¹⁸F in the p1/2–s1/2–d5/2 shell model with a Gaussian force, spin 2

¹⁸F is modelled as three protons and three neutrons outside an inert ¹²C core, in the finite basis of the orbits 0p1/2, 1s1/2 and 0d5/2 at ε = 0, 3.1 and 3.9 MeV. They interact only through the force v exp(−r₁₂²/(0.8 b)²), for oscillator orbitals of length b, with v = −40, −40, 8 and 8 MeV in triplet-even, singlet-even, triplet-odd and singlet-odd states. Bound E, the lowest of the 353 levels with spin I = 2 and either parity.

Bounds are rounded outwards (lower ones down, upper ones up). Gaps come from the printed numbers.

Diagonal elements of the interaction V, in MeV:
p1/2–p1/2, J = 0, 1: −1.37, −1.99
p1/2–s1/2, J = 0, 1: −2.27, −1.42 (T = 0) and 0.28, −0.57 (T = 1)
p1/2–d5/2, J = 2, 3: −2.13, −1.66 (T = 0) and 0.18, −1.14 (T = 1)
s1/2–s1/2, J = 0, 1: −2.06, −2.06
s1/2–d5/2, J = 2, 3: −0.59, −1.74 (T = 0) and −0.97, 0.17 (T = 1)
d5/2–d5/2, J = 0…5: −2.22, −1.17, −0.57, −0.91, −0.28, −1.87
Between J = 0 pairs in p1/2, s1/2, d5/2, V ≈ [−1.37, −0.44, −1.66; −0.44, −2.06, −0.76; −1.66, −0.76, −2.22].

Average over all determinants of protons (p1/2)² (s1/2)¹, neutrons (p1/2)² (s1/2)¹. Pair counts times means of the unrounded V, isospin 0 then 1, are 3·(−1.9905) + 3·(−1.3732) for p1/2–p1/2, 2·(−1.6306) + 6·(−0.3575) for p1/2–s1/2 and 0.75·(−2.0580) + 0.25·(−2.0580) for s1/2–s1/2. With Σε = 6.2, this centroid, taken without regard to spin, is −11.36.

H is the sum over 15 pairs of V + (ε₁ + ε₂)/5, whose lowest eigenvalues, with their (J, T), are at least −3.017 (0⁺, 1), −2.371 (1⁺, 0), −1.648 (0⁻, 0) and −1.353 (2⁻, 0). So E ≥ 15·(−3.017) ≥ −45.26. By Yang's bound one pair state holds at most 6·16/(2·20) = 12/5 pairs, so filling the multiplets gives E ≥ (36/5)·(−3.017) + (36/5)·(−2.371) + (3/5)·(−1.648) ≥ −39.79.

Minimizing ⟨H⟩ over two-body density matrices that obey necessary conditions gives a lower bound. Coupled to good angular momentum, the matrix has 30 entries, with ⟨I²⟩ = 6 (which fixes the spin only on average). D, Q and G require ⟨O†O⟩ ≥ 0 for O = aa, a†a† and a†a, and T1 and T2 require ⟨O†O + OO†⟩ ≥ 0 for a†a†a† and a†a†a, in blocks labelled by the rank, parity and isospin of O. Where a row's optimum clearly violates a block not yet imposed, one is named.
conditions | blocks, largest size | E ≥ | gap | violated eigenvalue | time
D | 16, 3 | −35.05 | 596% | G(1⁺, 0): −3.0 | 20 ms
DQ | 32, 3 | −34.94 | 593% | G(1⁺, 0): −1.9 | 40 ms
DG | 36, 3 | −16.47 | 121% | T2(3/2⁺, 1/2): −0.051 | 40 ms
DQG | 52, 3 | −16.47 | 121% | T2(3/2⁺, 1/2): −0.051 | 60 ms
+T1 | 75, 8 | −16.47 | 121% | T2(3/2⁺, 1/2): −0.051 | 80 ms
+T2 | 102, 24 | −15.45 | 95% | – | 0.2 s
From above, diagonalization in the better parity sector (774 states, 80 ms) gives −11.74. So −15.45 ≤ E ≤ −11.74 MeV, with the lower bound from the +T2 row, whose own certificate isn't printed. Gaps to that upper bound are shares of 3.91 MeV, the depth of V's lowest eigenvalue.

In the trial state, the DQG certificate's squares make up its gap of 4.73 MeV (G 95%, D 5%). Of its 20 G blocks, these matter most. Listed, from unrounded values, are the lowest eigenvalue at the DQ optimum, the MeV lost if the block is dropped, its squares' value in the trial state, and the main transitions in its leading square.
block | eigenvalue | loss | value | transitions
(0⁺, 1) | −0.20 | 6.6 | 1.48 | 54% d5/2→d5/2, 34% p1/2→p1/2, 12% s1/2→s1/2
(1⁺, 0) | −1.88 | 1.8 | 0.31 | 85% p1/2→p1/2, 11% d5/2→d5/2, 4% s1/2→s1/2
(3⁻, 0) | −0.66 | 1.0 | 0.35 | 87% d5/2→p1/2, 13% p1/2→d5/2
(1⁺, 1) | −0.55 | 0.47 | 0.82 | 50% d5/2→d5/2, 35% p1/2→p1/2, 15% s1/2→s1/2
(2⁻, 0) | −0.50 | 0.46 | 0.16 | 95% d5/2→p1/2, 5% p1/2→d5/2
(1⁻, 0) | −1.18 | 0.34 | 0.14 | 88% s1/2→p1/2, 12% p1/2→s1/2
(2⁺, 0) | −0.39 | 0.21 | 0.46 | 51% d5/2→s1/2, 49% s1/2→d5/2
(2⁻, 1) | −0.06 | 0.20 | 0.36 | 95% d5/2→p1/2, 5% p1/2→d5/2

The orbits' occupations (uncertified), and the number of pairs in the fullest J = 0 isotriplet:
optimum | p1/2 | s1/2 | d5/2 | pairs
DQ | 3.32 | 0.68 | 2.00 | 9.88
DQG | 3.35 | 0.70 | 1.95 | 2.99
+T1 | 3.35 | 0.70 | 1.95 | 2.99
+T2 | 3.46 | 0.87 | 1.67 | 2.79
diagonalization | 3.80 | 0.73 | 1.47 | 2.85

The lowest level of each of these spins, with the same H, has these two lower bounds and upper bound:
I | DQG | +T2 | E ≤
0 | −16.86 | −15.21 | −13.59
1 | −16.75 | −15.67 | −12.78
2 | −16.47 | −15.45 | −11.74
3 | −16.03 | −14.98 | −12.57
4 | −15.40 | −14.19 | −10.66
5 | −14.59 | −13.10 | −12.24
6 | −13.47 | −11.54 | −7.31
These figures can't order I = 1, 2, 3 or 4 against I = 0. Above the I = 0 level, I = 5 lies at 0.49 to 2.97 and I = 6 lies at 2.05 to 7.90 MeV. A mixture of the I = 0 and 5 trial states has the same ⟨I²⟩ as I = 2 and an energy of at most −13.32, so no further positivity condition could lift that spin's bound above that energy.